Delsarte–Yudin bounds for 126 axes on ℝP¹³ with the Coulomb repulsion 1/r

N = 126 undirected axes in ℝ¹⁴ act as classical particles. Two at an angle θ have the distance r = sin θ. The energy E sums 1/r over all 7875 pairs, and E₀ is its minimum.

Bounds are rounded outwards (lower ones down, upper ones up). Gaps come from the printed bounds.

With t = cos²θ, a pair has f(t) = 1/(1 − t)^(1/2). The zonal polynomials of ℝP¹³ are P₁ = (14t − 1)/13, P₂ = (96t² − 32t + 1)/65, P₃ = (528t³ − 360t² + 54t − 1)/221, P₄ = (18304t⁴ − 19712t³ + 6160t² − 560t + 7)/4199, … By the addition theorem, each structure factor S_k = 1 + (1/63) Σ_pairs P_k(t) is a sum of squares. For h = Σ c_k P_k,
E = 7938 c₀ − 63 h(1) + Σ_pairs (f − h) + 63 Σ_(k≥1) c_k S_k,
so E₀ ≥ 7938 c₀ − 63 h(1) if h ≤ f and c₁, c₂, … ≥ 0.

Where should h touch f? The uniform moments are ⟨t^j⟩ = 1/14, 3/224, 5/1344, … If S₁ to S_m vanished, a particle's 125 partners would have Σ t^j = 126⟨t^j⟩ − 1 = 8, 11/16, −17/32, … up to j = m. Rule m, the Gauss or Radau quadrature for these sums, puts w partners at each root t of a polynomial. As f's derivatives are nonnegative, its Hermite interpolant there is an h ≤ f. Each has c_k ≥ 0, and proves E₀ ≥ 63 Σ w f. The last column is the rule's own 1 + Σ w P_(m+1)(t), which no real configuration can make negative. All entries are calculated from the unrounded t and w.
m | polynomial | t (w) | f(t) | lower bound | S_(m+1)
1 | 125t − 8 | 0.064 (125) | 1.034 | 8139.77 | −0.26
2 | t(128t − 11) | 0 (31.91), 0.086 (93.09) | 1.000, 1.046 | 8144.50 | 1.4
At m = 3, 144t² + 472t − 31 has a root outside (0, 1). Rule 2 has S₄ = 0.89, S₅ = 1.0, S₆ = 1.0, S₇ = 0.98, S₈ = 1.0, and nothing negative up to k = 14, so by duality those degrees add nothing.

For an explicit h of degree 2, round the nodes to 0, 0.1, 0.1 (doubled where h is tangent). Calculated unrounded and shown to 6 decimals, f's divided differences are
order 0: 1, 1.054093, 1.054093
order 1: 0.540926, 0.585607
order 2: 0.446814
h = 1 + 0.540926t + 0.446814t(t − 0.1)
= 1 + 0.496244t + 0.446814t²
= 1.04143 + 0.599098 P₁ + 0.302531 P₂.
Here f − h = t(t − 0.1)² f⁽³⁾(ξ)/6 ≥ 0, h(1) = 1.94306 and E₀ ≥ 8144.4.

The best of 448 numerical descents has, numerically, 126 inequivalent sites, with t from 0 to 0.192. Its verified energy gives 8144.50 ≤ E₀ ≤ 8145.85. Random positions average 8209.66, so the correlation energy (the amount that the upper bound saves) is 63.81. Relative to the correlation energy, the gap is 9.5% at degree 1 and 2.1% at 2.

Of the remaining gap of 1.35, Σ (f − h) supplies 19.0% (all shares are uncertified, and from unrounded values). Here the trial's pairs are assigned to the relaxed optimum's nearest shell in t:
r | partners, relaxed | partners, trial | share of gap
0.956 | 93.1 | 81.65 | 14.2%
1.000 | 31.9 | 43.35 | 4.8%
The S_k supply 81.0%. Forbidding P_k at degree 2 adds the last column to the relative gap. A 0 means zero within the solvers' tolerance.
k | c_k | relaxed S_k | trial S_k | share of gap | loss
1 | 0.597 | 0 | 2.9×10⁻⁵ | 0.1% | 422%
2 | 0.295 | 0 | 0.059 | 80.9% | 7.4%

No slack term can exceed the gap, so a ground state has every r ≥ 0.31 (by interval bounds on the last f − h; the trial's least is 0.899) and S₁ ≤ 1.35/(63c₁) ≤ 0.036.